Temple's inequality for two bosons and an impurity on the complete graph of five sites

The bonds ⟨ij⟩ are 1–2, 1–3, 1–4, 1–5, 2–3, 2–4, 2–5, 3–4, 3–5, 4–5. Two bosons hop with amplitude −t and an impurity with −t′. Two bosons on one site have energy U, and each boson on the impurity's site adds V. Enclose the lowest eigenvalue E₀ for
  (a) t = 3; t′ = 1; U = −2; V = −1
  (b) t = 1; t′ = 3; U = 3; V = 6
  (c) t = 1; t′ = 1; U = −4; V = −1

Bounds on energies and overlaps are rounded outwards (lower ones down, upper ones up). Percentages come from the rounded numbers as printed.

(a) Let ψ depend on the particles' sites, in the order named. No off-diagonal element is positive, so by Perron–Frobenius some ground state is nonnegative and has every symmetry. Up to the site permutations (1 2 3 4 5) and (1 2), and exchanging the bosons, the amplitudes (with their weights) are ψ₁ on [1,1,1] (5), ψ₂ on [1,1,2] (20), ψ₃ on [1,2,1] (40), ψ₄ on [1,2,3] (60). The weight w counts the configurations that share an amplitude. H is symmetric for the squared norm Σ wψ², and ⟨H⟩ = Σ wψ(Hψ)/Σ wψ². On the amplitudes, H acts as
  (Hψ)₁ = −4ψ₁ − 4ψ₂ − 24ψ₃
  (Hψ)₂ = −ψ₁ − 5ψ₂ − 6ψ₃ − 18ψ₄
  (Hψ)₃ = −3ψ₁ − 3ψ₂ − 11ψ₃ − 12ψ₄
  (Hψ)₄ = −6ψ₂ − 8ψ₃ − 14ψ₄

Delete row and column 4. What is left maps (2, 1, 1) to (−36, −13, −20), so none of its levels is below the smallest entry-by-entry ratio of the second vector to the first (Barta). By interlacing, the second level of these equations is at least β = −20. Then ⟨(H − E₀)(H − β)⟩ ≥ 0 gives E₀ ≥ ⟨H⟩ − σ²/(β − ⟨H⟩), for a state of variance σ² with ⟨H⟩ < β (Temple), while E₀ ≤ ⟨H⟩.

ψ = (1, 1, 1, 1) has Hψ = (−32, −30, −29, −28), and
  ⟨ψ|ψ⟩ = 5 + 20 + 40 + 60 = 125
  ⟨ψ|Hψ⟩ = −160 − 600 − 1160 − 1680 = −3600
  ⟨Hψ|Hψ⟩ = 5120 + 18000 + 33640 + 47040 = 103800
So ⟨H⟩ = −3600/125 = −144/5 = −28.8 and σ² = 103800/125 − (3600/125)² = 0.96. In terms of the three sums, Temple's bound is (β⟨ψ|Hψ⟩ − ⟨Hψ|Hψ⟩)/(β⟨ψ|ψ⟩ − ⟨ψ|Hψ⟩), so E₀ ≥ [−20·(−3600) − 103800]/[−20·125 + 3600] = −318/11 ≥ −28.9091.

ψ = (16, 14, 14, 13) has Hψ = (−456, −404, −400, −378), and
  ⟨ψ|ψ⟩ = 1280 + 3920 + 7840 + 10140 = 23180
  ⟨ψ|Hψ⟩ = −36480 − 113120 − 224000 − 294840 = −668440
  ⟨Hψ|Hψ⟩ = 1039680 + 3264320 + 6400000 + 8573040 = 19277040
So ⟨H⟩ = −668440/23180 ≤ −28.8369 and σ² = 19277040/23180 − (668440/23180)² ≈ 0.0554. Then E₀ ≥ [−20·(−668440) − 19277040]/[−20·23180 + 668440] ≥ −28.8432. This state's squared overlap with the ground state is at least (β − ⟨H⟩)/(β − E₀) (Eckart), and so by the lower bound at least 0.999.

Hence −28.8432 ≤ E₀ ≤ −28.8369, a gap of 0.025% of the trial energy's depth below the best unsymmetrized configuration (at −4). Numerically (uncertified) E₀ ≈ −28.83959, so the lower bound has 57% of the slack.

(b) Now
  (Hψ)₁ = 15ψ₁ − 12ψ₂ − 8ψ₃
  (Hψ)₂ = −3ψ₁ − 6ψ₂ − 2ψ₃ − 6ψ₄
  (Hψ)₃ = −ψ₁ − ψ₂ − 12ψ₄
  (Hψ)₄ = −2ψ₂ − 8ψ₃ − 10ψ₄

Delete row and column 4. What is left maps (3, 5, 1) to (−23, −41, −8), so β = −41/5.

ψ = (2, 3, 3, 4) has Hψ = (−30, −54, −53, −70), and
  ⟨ψ|ψ⟩ = 20 + 180 + 360 + 960 = 1520
  ⟨ψ|Hψ⟩ = −300 − 3240 − 6360 − 16800 = −26700
  ⟨Hψ|Hψ⟩ = 4500 + 58320 + 112360 + 294000 = 469180
So ⟨H⟩ = −26700/1520 = −1335/76 ≤ −17.5657 and σ² = 469180/1520 − (26700/1520)² ≈ 0.1141. Then E₀ ≥ [−(41/5)·(−26700) − 469180]/[−(41/5)·1520 + 26700] ≥ −17.5780.

ψ = (7, 12, 12, 16) has Hψ = (−135, −213, −211, −280), and
  ⟨ψ|ψ⟩ = 245 + 2880 + 5760 + 15360 = 24245
  ⟨ψ|Hψ⟩ = −4725 − 51120 − 101280 − 268800 = −425925
  ⟨Hψ|Hψ⟩ = 91125 + 907380 + 1780840 + 4704000 = 7483345
So ⟨H⟩ = −425925/24245 ≤ −17.5675 and σ² = 7483345/24245 − (425925/24245)² ≈ 0.0367. Then E₀ ≥ [−(41/5)·(−425925) − 7483345]/[−(41/5)·24245 + 425925] ≥ −17.5715. This state's squared overlap with the ground state is at least 0.999.

Hence −17.5715 ≤ E₀ ≤ −17.5675, a gap of 0.023% of the trial energy's depth below the best unsymmetrized configuration (at 0). Numerically E₀ ≈ −17.56939, so the lower bound has 53% of the slack.

(c) Now
  (Hψ)₁ = −6ψ₁ − 4ψ₂ − 8ψ₃
  (Hψ)₂ = −ψ₁ − 7ψ₂ − 2ψ₃ − 6ψ₄
  (Hψ)₃ = −ψ₁ − ψ₂ − 5ψ₃ − 6ψ₄
  (Hψ)₄ = −2ψ₂ − 4ψ₃ − 6ψ₄

Delete row and column 4. What is left maps (4, 2, 1) to (−40, −20, −11), so β = −11.

ψ = (4, 3, 2, 2) has Hψ = (−52, −41, −29, −26), and
  ⟨ψ|ψ⟩ = 80 + 180 + 160 + 240 = 660
  ⟨ψ|Hψ⟩ = −1040 − 2460 − 2320 − 3120 = −8940
  ⟨Hψ|Hψ⟩ = 13520 + 33620 + 33640 + 40560 = 121340
So ⟨H⟩ = −8940/660 = −149/11 ≤ −13.5454 and σ² = 121340/660 − (8940/660)² ≈ 0.3691. Then E₀ ≥ [−11·(−8940) − 121340]/[−11·660 + 8940] = −575/42 ≥ −13.6905.

ψ = (14, 11, 8, 7) has Hψ = (−192, −149, −107, −96), and
  ⟨ψ|ψ⟩ = 980 + 2420 + 2560 + 2940 = 8900
  ⟨ψ|Hψ⟩ = −13440 − 32780 − 34240 − 40320 = −120780
  ⟨Hψ|Hψ⟩ = 184320 + 444020 + 457960 + 552960 = 1639260
So ⟨H⟩ = −120780/8900 = −6039/445 ≤ −13.5707 and σ² = 1639260/8900 − (120780/8900)² ≈ 0.0203. Then E₀ ≥ [−11·(−120780) − 1639260]/[−11·8900 + 120780] = −7767/572 ≥ −13.5787. This state's squared overlap with the ground state is at least 0.996.

Hence −13.5787 ≤ E₀ ≤ −13.5707, a gap of 0.11% of the trial energy's depth below the best unsymmetrized configuration (at −6). Numerically E₀ ≈ −13.57225, so the lower bound has 81% of the slack.